Local energies for hard-core bosons on a sawtooth ring of four triangles

The bonds ⟨ij⟩ are 1–2, 1–3, 1–7, 1–8, 2–3, 3–4, 3–5, 4–5, 5–6, 5–7, 6–7, 7–8. N bosons, at most one to a site, have H = Σ [V nᵢnⱼ − t(bᵢ†bⱼ + bⱼ†bᵢ)]. Enclose the lowest eigenvalue E₀ for
  (a) N = 2; t = 2 on 1–3, 1–7, 3–5, 5–7 and 3 elsewhere; V = 8 on 1–3, 1–7, 3–5, 5–7 and 4 elsewhere
  (b) N = 2; t = 2 on 1–3, 1–7, 3–5, 5–7 and 3 elsewhere; V = 6 on 1–3, 1–7, 3–5, 5–7 and 3 elsewhere
  (c) N = 2; t = 1; V = 1

Bounds are rounded outwards (lower ones down, upper ones up). Percentages come from the rounded numbers as printed.

(a) No off-diagonal element is positive, so by Perron–Frobenius some ground state is nonnegative and has every symmetry. Up to the site permutations (1 3 5 7)(2 4 6 8) and (1 3)(4 8)(5 7), the amplitudes (with their weights) are ψ₁ on 11000000 (8), ψ₂ on 10100000 (4), ψ₃ on 10010000 (8), ψ₄ on 10001000 (2), ψ₅ on 01010000 (4), ψ₆ on 01000100 (2). The weight w counts the configurations that share an amplitude. H is symmetric for the squared norm Σ wψ², and ⟨H⟩ = Σ wψ(Hψ)/Σ wψ². On the amplitudes, H acts as
  (Hψ)₁ = 2ψ₁ − 3ψ₂ − 2ψ₃ − 3ψ₅
  (Hψ)₂ = −6ψ₁ + 8ψ₂ − 6ψ₃ − 4ψ₄
  (Hψ)₃ = −2ψ₁ − 3ψ₂ − 2ψ₃ − 3ψ₄ − 3ψ₅ − 3ψ₆
  (Hψ)₄ = −8ψ₂ − 12ψ₃
  (Hψ)₅ = −6ψ₁ − 6ψ₃
  (Hψ)₆ = −12ψ₃
The row sums are −6, −8, −16, −20, −12, −12, so E₀ ≥ −20 (Gershgorin).

For any positive ψ, the lowest level is a weighted average of the entry-by-entry ratios Hψ/ψ, as the overlap of ψ with that nonnegative ground state shows. So the least ratio is a lower bound (Barta), while ⟨H⟩ is an upper bound. ψ = (2, 3, 5, 6, 3, 5) gives Hψ = (−24, −42, −65, −84, −42, −60), with ratios −12, −14, −13, −14, −14, −12. The least gives E₀ ≥ −14, and ⟨H⟩ = (−384 − 504 − 2600 − 1008 − 504 − 600)/(32 + 36 + 200 + 72 + 36 + 50) = −2800/213 ≤ −13.1455.

ψ = (6, 9, 14, 18, 9, 13) gives Hψ = (−70, −120, −187, −240, −120, −168), with ratios of about −11.67, −13.33, −13.36, −13.33, −13.33, −12.92. The least gives E₀ ≥ −187/14 ≥ −13.3572, and ⟨H⟩ = (−3360 − 4320 − 20944 − 8640 − 4320 − 4368)/(288 + 324 + 1568 + 648 + 324 + 338) ≤ −13.1667.

ψ = (17, 28, 44, 57, 28, 40) gives Hψ = (−222, −370, −581, −752, −366, −528), with ratios of about −13.06, −13.21, −13.20, −13.19, −13.07, −13.2. The least gives E₀ ≥ −185/14 ≥ −13.2143, and ⟨H⟩ = (−30192 − 41440 − 204512 − 85728 − 40992 − 42240)/(2312 + 3136 + 15488 + 6498 + 3136 + 3200) ≤ −13.1804.

Hence −13.2143 ≤ E₀ ≤ −13.1804, a gap of 0.26% of the trial energy's depth below the best unsymmetrized configuration (at 0). Numerically (uncertified) E₀ ≈ −13.1807, so the lower bound has over 99% of the slack.

(b) Now
  (Hψ)₁ = ψ₁ − 3ψ₂ − 2ψ₃ − 3ψ₅
  (Hψ)₂ = −6ψ₁ + 6ψ₂ − 6ψ₃ − 4ψ₄
  (Hψ)₃ = −2ψ₁ − 3ψ₂ − 2ψ₃ − 3ψ₄ − 3ψ₅ − 3ψ₆
  (Hψ)₄ = −8ψ₂ − 12ψ₃
  (Hψ)₅ = −6ψ₁ − 6ψ₃
  (Hψ)₆ = −12ψ₃
The row sums are −7, −10, −16, −20, −12, −12, so E₀ ≥ −20.

ψ = (2, 3, 4, 5, 3, 4) gives Hψ = (−24, −38, −57, −72, −36, −48), with ratios of about −12, −12.67, −14.25, −14.4, −12, −12. The least gives E₀ ≥ −72/5 = −14.4, and ⟨H⟩ = (−384 − 456 − 1824 − 720 − 432 − 384)/(32 + 36 + 128 + 50 + 36 + 32) = −2100/157 ≤ −13.3757.

ψ = (6, 10, 14, 18, 9, 13) gives Hψ = (−79, −132, −190, −248, −120, −168), with ratios of about −13.17, −13.2, −13.57, −13.78, −13.33, −12.92. The least gives E₀ ≥ −124/9 ≥ −13.7778, and ⟨H⟩ = (−3792 − 5280 − 21280 − 8928 − 4320 − 4368)/(288 + 400 + 1568 + 648 + 324 + 338) ≤ −13.4514.

ψ = (27, 46, 65, 86, 41, 58) gives Hψ = (−364, −620, −877, −1148, −552, −780), with ratios of about −13.48, −13.48, −13.49, −13.35, −13.46, −13.45. The least gives E₀ ≥ −877/65 ≥ −13.4924, and ⟨H⟩ = (−78624 − 114080 − 456040 − 197456 − 90528 − 90480)/(5832 + 8464 + 33800 + 14792 + 6724 + 6728) ≤ −13.4556.

Hence −13.4924 ≤ E₀ ≤ −13.4556, a gap of 0.27% of the trial energy's depth below the best unsymmetrized configuration (at 0). Numerically E₀ ≈ −13.4559, so the lower bound has over 99% of the slack.

(c) Now
  (Hψ)₁ = −ψ₂ − ψ₃ − ψ₅
  (Hψ)₂ = −2ψ₁ + ψ₂ − 2ψ₃ − 2ψ₄
  (Hψ)₃ = −ψ₁ − ψ₂ − ψ₃ − ψ₄ − ψ₅ − ψ₆
  (Hψ)₄ = −4ψ₂ − 4ψ₃
  (Hψ)₅ = −2ψ₁ − 2ψ₃
  (Hψ)₆ = −4ψ₃
The row sums are −3, −5, −6, −8, −4, −4, so E₀ ≥ −8.

ψ = (2, 4, 4, 6, 3, 3) gives Hψ = (−11, −20, −22, −32, −12, −16), with ratios of about −5.5, −5, −5.5, −5.33, −4, −5.33. The least gives E₀ ≥ −11/2 = −5.5, and ⟨H⟩ = (−176 − 320 − 704 − 384 − 144 − 96)/(32 + 64 + 128 + 72 + 36 + 18) = −912/175 ≤ −5.2114.

ψ = (6, 12, 12, 18, 7, 9) gives Hψ = (−31, −60, −64, −96, −36, −48), with ratios of about −5.17, −5, −5.33, −5.33, −5.14, −5.33. The least gives E₀ ≥ −16/3 ≥ −5.3334, and ⟨H⟩ = (−1488 − 2880 − 6144 − 3456 − 1008 − 864)/(288 + 576 + 1152 + 648 + 196 + 162) = −7920/1511 ≤ −5.2415.

ψ = (29, 57, 60, 89, 34, 46) gives Hψ = (−151, −299, −315, −468, −178, −240), with ratios of about −5.21, −5.25, −5.25, −5.26, −5.24, −5.22. The least gives E₀ ≥ −468/89 ≥ −5.2585, and ⟨H⟩ = (−35032 − 68172 − 151200 − 83304 − 24208 − 22080)/(6728 + 12996 + 28800 + 15842 + 4624 + 4232) ≤ −5.2442.

Hence −5.2585 ≤ E₀ ≤ −5.2442, a gap of 0.27% of the trial energy's depth below the best unsymmetrized configuration (at 0). Numerically E₀ ≈ −5.2443, so the lower bound has over 99% of the slack.